The order of the low levels of Li₂He⁶⁺ (isosceles triangle with apex angle 150°, R = 1 bohr)

Two electrons move in the continuum around fixed nuclei: Li(1) and Li(2) are each a distance R from He, at an angle of 150°, where R = 1. In atomic units Ĥ = h₁ + h₂ + 1/r₁₂, with h = −∇²/2 − 3/r_Li(1) − 2/r_He − 3/r_Li(2). Energies omit the nuclear repulsion, 2·6/1 + 9/1.9319 ≈ 16.659. The point group is C2v, with Li(1) at (0, 0.97, −0.06), He at (0, 0, 0.19) and Li(2) at (0, −0.97, −0.06). Levels are numbered 1¹A₁, 2¹A₁, … in each sector. How much of their order can be proved?

Bounds are rounded outwards (lower ones down, upper ones up). Gaps come from the printed numbers.

The states of h below −1.44 are counted by the eigenvalues above 1 of its Birman–Schwinger kernel. Expanding that in 1950 Sturmians, with a bound on the rest, shows that eigenvalue number 32 is at most 0.976, so there are only 31: 13×a₁ + 8×b₂ + 7×b₁ + 3×a₂. Gaussian orbitals |i⟩ approximate those, and 5×a₁ + 2×b₁ + 3×b₂ + a₂ more allow for correlation. Bounds on their residuals prove h ≥ Σ eᵢ|i⟩⟨i| − 1.44(1 − P), where P projects on all 42. These are the main ones used below, with their radius about the centre of charge, their mean inverse distance from each kind of centre (which shows where they sit) and their e:

orbital | √⟨r²⟩ | ⟨1/r_Li(1)⟩ | ⟨1/r_He⟩ | e
1a₁ | 0.879 | 1.50 | 1.63 | −8.723
1b₂ | 1.06 | 1.84 | 1.04 | −7.981
2a₁ | 0.978 | 1.38 | 1.92 | −6.013
1b₁ | 1.23 | 0.80 | 1.01 | −4.509
3a₁ | 1.2 | 0.83 | 1.00 | −4.487
4a₁ | 1.7 | 0.68 | 0.78 | −3.613
2b₂ | 1.6 | 0.79 | 0.79 | −3.458
1a₂ | 1.6 | 0.78 | 0.74 | −3.410

Without repulsion a configuration has its bare energy, the sum of its e. A state with an electron outside P is only known to lie above −8.723 − 1.44 = −10.163, a ceiling on every bound from these orbitals. Bazley's projection restores part of the repulsion: by Cauchy–Schwarz, 1/r₁₂ is at least the operator that is (Q r₁₂ Q)⁻¹ on a set Q of configurations and 0 elsewhere, so that replacement lowers every level. Here Q holds all 1764 products, and the true Ĥ in the same space gives upper bounds (24 s). Each gap is relative to the level's distance below the one-electron ion at −8.717.

level | leading configuration (uncertified) | its bare energy | lower | upper | gap
1¹A₁ | (1a₁)² 91% | −8.723 − 8.723 = −17.446 | −16.428 | −16.382 | 0.60%
1³B₂ | 1a₁ 1b₂ over 99% | −8.723 − 7.981 = −16.704 | −16.049 | −16.029 | 0.27%
1¹B₂ | 1a₁ 1b₂ 96% | −8.723 − 7.981 = −16.704 | −15.270 | −15.155 | 1.8%
2¹A₁ | (1b₂)² 82% | −7.981 − 7.981 = −15.962 | −14.833 | −14.732 | 1.7%
1³A₁ | 1a₁ 2a₁ over 99% | −8.723 − 6.013 = −14.736 | −13.870 | −13.839 | 0.61%
3¹A₁ | 1a₁ 2a₁ 89% | −8.723 − 6.013 = −14.736 | −13.396 | −13.234 | 3.6%
2³B₂ | 1b₂ 2a₁ 99% | −7.981 − 6.013 = −13.994 | −13.205 | −13.174 | 0.70%
2¹B₂ | 1b₂ 2a₁ 92% | −7.981 − 6.013 = −13.994 | −12.792 | −12.652 | 3.6%
1³B₁ | 1a₁ 1b₁ 98% | −8.723 − 4.509 = −13.232 | −12.494 | −12.465 | 0.77%
2³A₁ | 1a₁ 3a₁ 98% | −8.723 − 4.487 = −13.210 | −12.459 | −12.439 | 0.54%
1¹B₁ | 1a₁ 1b₁ 96% | −8.723 − 4.509 = −13.232 | −12.397 | −12.338 | 1.6%
4¹A₁ | 1a₁ 3a₁ 96% | −8.723 − 4.487 = −13.210 | −12.346 | −12.304 | 1.2%
1¹A₂ | 1b₂ 1b₁ 77% | −7.981 − 4.509 = −12.490 | −11.816 | −11.793 | 0.75%
1³A₂ | 1b₂ 1b₁ 88% | −7.981 − 4.509 = −12.490 | −11.802 | −11.779 | 0.75%
3³B₂ | 1b₂ 3a₁ 85% | −7.981 − 4.487 = −12.468 | −11.772 | −11.755 | 0.56%
3¹B₂ | 1b₂ 3a₁ 73% | −7.981 − 4.487 = −12.468 | −11.770 | −11.744 | 0.86%
3³A₁ | 1a₁ 4a₁ 98% | −8.723 − 3.613 = −12.336 | −11.741 | −11.723 | 0.60%
5¹A₁ | 1a₁ 4a₁ 95% | −8.723 − 3.613 = −12.336 | −11.697 | −11.667 | 1.0%
4³B₂ | 1a₁ 2b₂ 84% | −8.723 − 3.458 = −12.181 | −11.466 | −11.437 | 1.1%
2³A₂ | 1a₁ 1a₂ 87% | −8.723 − 3.410 = −12.133 | −11.434 | −11.402 | 1.2%

The same calculation puts every other level at −11.372 or above, so exactly 10·1 + 10·3 = 40 states lie lower, counting each level's spin and spatial degeneracy. The proved order is 1¹A₁ < 1³B₂ < 1¹B₂ < 2¹A₁ < 1³A₁ < 3¹A₁ < 2³B₂ < 2¹B₂ < 1³B₁ < 2³A₁ < {1¹B₁, 4¹A₁} < {1¹A₂, 1³A₂} < {3³B₂, 3¹B₂} < 3³A₁ < 5¹A₁ < 4³B₂ < 2³A₂, with overlapping enclosures in braces. Repulsion puts 2³A₁ below 1¹B₁, although 1a₁ 3a₁ starts 0.022 above 1a₁ 1b₁.

Separate Temple–Lehmann bounds with correlated Gaussians narrow 1¹A₁ to [−16.3855250, −16.3854696], 1³B₂ to [−16.0298061, −16.0297856] and 1¹B₂ to [−15.1638894, −15.1638538].

Where one configuration makes up at least half of both a triplet and a singlet of the same symmetry, the best of these enclosures test Hund's rule. The means are those of the pure configuration in each spin:

configuration | levels | ⟨r₁₂⟩ | ⟨1/r₁₂⟩ | singlet − triplet | lower level
1a₁ 1b₂ | 1³B₂, 1¹B₂ | 1.66, 0.806 | 0.677, 1.69 | [0.8658962, 0.8659523] | triplet
1a₁ 2a₁ | 1³A₁, 3¹A₁ | 1.26, 1.09 | 0.903, 1.47 | [0.443, 0.636] | triplet
1b₂ 2a₁ | 2³B₂, 2¹B₂ | 1.53, 1.05 | 0.810, 1.37 | [0.382, 0.553] | triplet
1a₁ 1b₁ | 1³B₁, 1¹B₁ | 1.48, 1.33 | 0.791, 0.963 | [0.068, 0.156] | triplet
1a₁ 3a₁ | 2³A₁, 4¹A₁ | 1.47, 1.33 | 0.796, 0.974 | [0.093, 0.155] | triplet
1b₂ 1b₁ | 1³A₂, 1¹A₂ | 1.52, 1.50 | 0.765, 0.839 | [−0.037, 0.009] | undecided
1b₂ 3a₁ | 3³B₂, 3¹B₂ | 1.53, 1.48 | 0.772, 0.863 | [−0.015, 0.028] | undecided
1a₁ 4a₁ | 3³A₁, 5¹A₁ | 1.82, 1.80 | 0.632, 0.719 | [0.026, 0.074] | triplet